A ground-state bootstrap for a spin-½ chain with XXZ, ZXX, XZ and ZX terms

Each site n ∈ ℤ has a spin ½, with Pauli matrices Xₙ, Yₙ, Zₙ, and

H = Σₙ [−XₙXₙ₊₁Zₙ₊₂ − ZₙXₙ₊₁Xₙ₊₂ − 1.5 (XₙZₙ₊₁ + ZₙXₙ₊₁)].

Without a trial state, bound ⟨ZₙXₙ₊₁Xₙ₊₂⟩ and the energy per site, e, in every translation-invariant ground state.

Bounds are rounded outwards (lower ones down, upper ones up). Widths and percentages come from the printed bounds.

A ground state is stationary and no local operator A can lower its energy, so ⟨[H, A]⟩ = 0 and ⟨A†[H, A]⟩ ≥ 0. Here

[H, Xₙ] = 2i(−1.5Xₙ₋₁Yₙ − 1.5YₙXₙ₊₁ − Xₙ₋₂Xₙ₋₁Yₙ − YₙXₙ₊₁Xₙ₊₂),
[H, Yₙ] = 2i(1.5Xₙ₋₁Xₙ − 1.5Zₙ₋₁Zₙ + 1.5XₙXₙ₊₁ − 1.5ZₙZₙ₊₁ + Xₙ₋₂Xₙ₋₁Xₙ − Zₙ₋₂Xₙ₋₁Zₙ − Xₙ₋₁ZₙZₙ₊₁ − Zₙ₋₁ZₙXₙ₊₁ + XₙXₙ₊₁Xₙ₊₂ − ZₙXₙ₊₁Zₙ₊₂),
[H, Zₙ] = 2i(1.5Zₙ₋₁Yₙ + 1.5YₙZₙ₊₁ + Zₙ₋₂Xₙ₋₁Yₙ + Xₙ₋₁YₙZₙ₊₁ + Zₙ₋₁YₙXₙ₊₁ + YₙXₙ₊₁Zₙ₊₂).

A semidefinite program over locally translation-invariant density matrices on four spins gives only ⟨ZₙXₙ₊₁Xₙ₊₂⟩ ≥ −0.708. Each line adds one equation, or the real part of one inequality, rescaled and with its strings translated to the origin. It was picked for its gain and brevity, from up to 12 violated ones tried at that step. Its value at the previous optimum and the program's new bound follow.
- A = X₁ + iY₁X₂: ⟨2X₁ − 3X₁Z₂ − 6Z₁X₂ + 3X₁X₃ − 3X₁X₂Z₃ − 5Z₁X₂X₃ + 2X₁X₂X₄⟩ ≤ −3 (was 3.54), and now ⟨ZₙXₙ₊₁Xₙ₊₂⟩ ≥ −0.514.
- A = Z₁Y₂: ⟨3Z₁ + 2Z₁X₂ − 3Z₁X₂X₃ − 3Z₁Y₂Y₃ + 3Z₁Z₂Z₃ − 2Z₁X₂X₃X₄ − 2Z₁X₂Y₃Y₄ + 2Z₁Z₂X₃Z₄⟩ = 0 (was 4.79), and now ⟨ZₙXₙ₊₁Xₙ₊₂⟩ ≥ −0.401.
- A = 2Z₂ − iZ₁Y₂: ⟨8X₁ − 15X₁Z₂ − 21Z₁X₂ + 12Z₁Z₃ − 18X₁X₂Z₃ − 22Z₁X₂X₃ + 8Z₁X₃Z₄⟩ ≤ −12 (was −8.85), and now ⟨ZₙXₙ₊₁Xₙ₊₂⟩ ≥ −0.377.
- A = Y₁X₂: ⟨3X₁ − 2Z₁Z₂ + 2X₁X₃ − 2Z₁Z₃ + 3X₁X₂X₃ − 3Y₁Y₂X₃ − 3Z₁Z₂X₃ + 2X₁X₂X₃X₄ − 2Y₁Y₂X₃X₄ − 2Z₁X₂Z₃X₄⟩ = 0 (was −1.33), and now ⟨ZₙXₙ₊₁Xₙ₊₂⟩ ≥ −0.365.

Starting afresh from ⟨ZₙXₙ₊₁Xₙ₊₂⟩ ≤ 0.708:
- A = Z₁ − 3iY₁Z₂: ⟨6X₁ − 42X₁Z₂ − 15Z₁X₂ + 9Z₁Z₃ − 29X₁X₂Z₃ − 11Z₁X₂X₃ + 6Z₁X₂Z₄⟩ ≤ −9 (was −7.78), and still ⟨ZₙXₙ₊₁Xₙ₊₂⟩ ≤ 0.708.
- A = Y₁Z₂: ⟨3Z₁ + 2X₁Z₂ − 3X₁X₂Z₃ − 3Y₁Y₂Z₃ + 3Z₁Z₂Z₃ − 2X₁X₂X₃Z₄ − 2Y₁Y₂X₃Z₄ + 2Z₁X₂Z₃Z₄⟩ = 0 (was −1.10), and still ⟨ZₙXₙ₊₁Xₙ₊₂⟩ ≤ 0.708.
- A = Y₁: ⟨3X₁X₂ − 3Z₁Z₂ + 2X₁X₂X₃ − X₁Z₂Z₃ − 2Z₁X₂Z₃ − Z₁Z₂X₃⟩ = 0 (was −0.12), and still ⟨ZₙXₙ₊₁Xₙ₊₂⟩ ≤ 0.708.
- A = Z₁Y₂: ⟨3Z₁ + 2Z₁X₂ − 3Z₁X₂X₃ − 3Z₁Y₂Y₃ + 3Z₁Z₂Z₃ − 2Z₁X₂X₃X₄ − 2Z₁X₂Y₃Y₄ + 2Z₁Z₂X₃Z₄⟩ = 0 (was −2.12), and now ⟨ZₙXₙ₊₁Xₙ₊₂⟩ ≤ 0.694.

Starting afresh from e ≤ 2.662:
- A = Y₂ − 2iX₁X₂: ⟨4X₁ − 15X₁Z₂ + 6Y₁Y₂ − 15Z₁X₂ + 6X₁X₃ − 11X₁X₂Z₃ + 4Y₁Y₂X₃ − 11Z₁X₂X₃ + 4X₁X₃X₄⟩ ≤ −6 (was 37.64), and now e ≤ 0.215.
- A = 2Z₂ − iZ₁Y₂: ⟨8X₁ − 15X₁Z₂ − 21Z₁X₂ + 12Z₁Z₃ − 18X₁X₂Z₃ − 22Z₁X₂X₃ + 8Z₁X₃Z₄⟩ ≤ −12 (was 12.57), and now e ≤ 0.046.
- A = X₁Y₂ − 2Y₁Z₂: ⟨45X₁Z₂ + 12Y₁Y₂ + 15Z₁X₂ + 12X₁X₃ + 12Z₁Z₃ + 32X₁X₂Z₃ + 8X₁Y₂Y₃ + 12Z₁X₂X₃ + 8X₁X₂X₄ + 8Z₁X₃Z₄⟩ ≥ 0 (was −30.97), and now e ≤ −0.039.

The state may be averaged over complex conjugation and over the Pauli strings that commute with H, which settles many equations. With the remaining ones that fit the window (for single strings A within it), and the inequalities of all A on k adjacent spins, the bounds are as follows. Widths are those of e, relative to the estimate |e| ≈ 2.61099 from the trial state below.

spins | k | equations | ⟨ZₙXₙ₊₁Xₙ₊₂⟩ | e | width / |e| | time
3 | 1 | 1 | −1 to 1 | −3.190 to 0.001 | 122% | 0.06 s
4 | 2 | 5 | −0.193 to 0.667 | −2.662 to −0.717 | 74% | 0.1 s
5 | 3 | 22 | 0.051 to 0.471 | −2.647 to −1.625 | 39% | 2 s
6 | 3 | 94 | 0.101 to 0.444 | −2.617 to −1.722 | 34% | 33 s

A matrix-product state of bond dimension 32 has ⟨ZₙXₙ₊₁Xₙ₊₂⟩ = 0.4223 and proves e ≤ −2.61099. On five spins:

conditions | ⟨ZₙXₙ₊₁Xₙ₊₂⟩
equations only | −0.554 to 0.554
equations, k = 1 | −0.507 to 0.554
equations, k = 2 | −0.111 to 0.538
equations, k = 3 | 0.051 to 0.471
e ≤ −2.61099 only | 0.381 to 0.479
equations, k = 3, e ≤ −2.61099 | 0.397 to 0.460

The interval from commutators, of width 0.420, is 4.3 times wider than the one from the trial energy, of width 0.098. On five spins positivity alone gives e ≥ −2.647, and commutators add nothing to these digits. Without a trial state, the best bounds are 0.101 ≤ ⟨ZₙXₙ₊₁Xₙ₊₂⟩ ≤ 0.444 and −2.617 ≤ e ≤ −1.722. They come from the first table's row for six spins. The programs' certificates are not printed.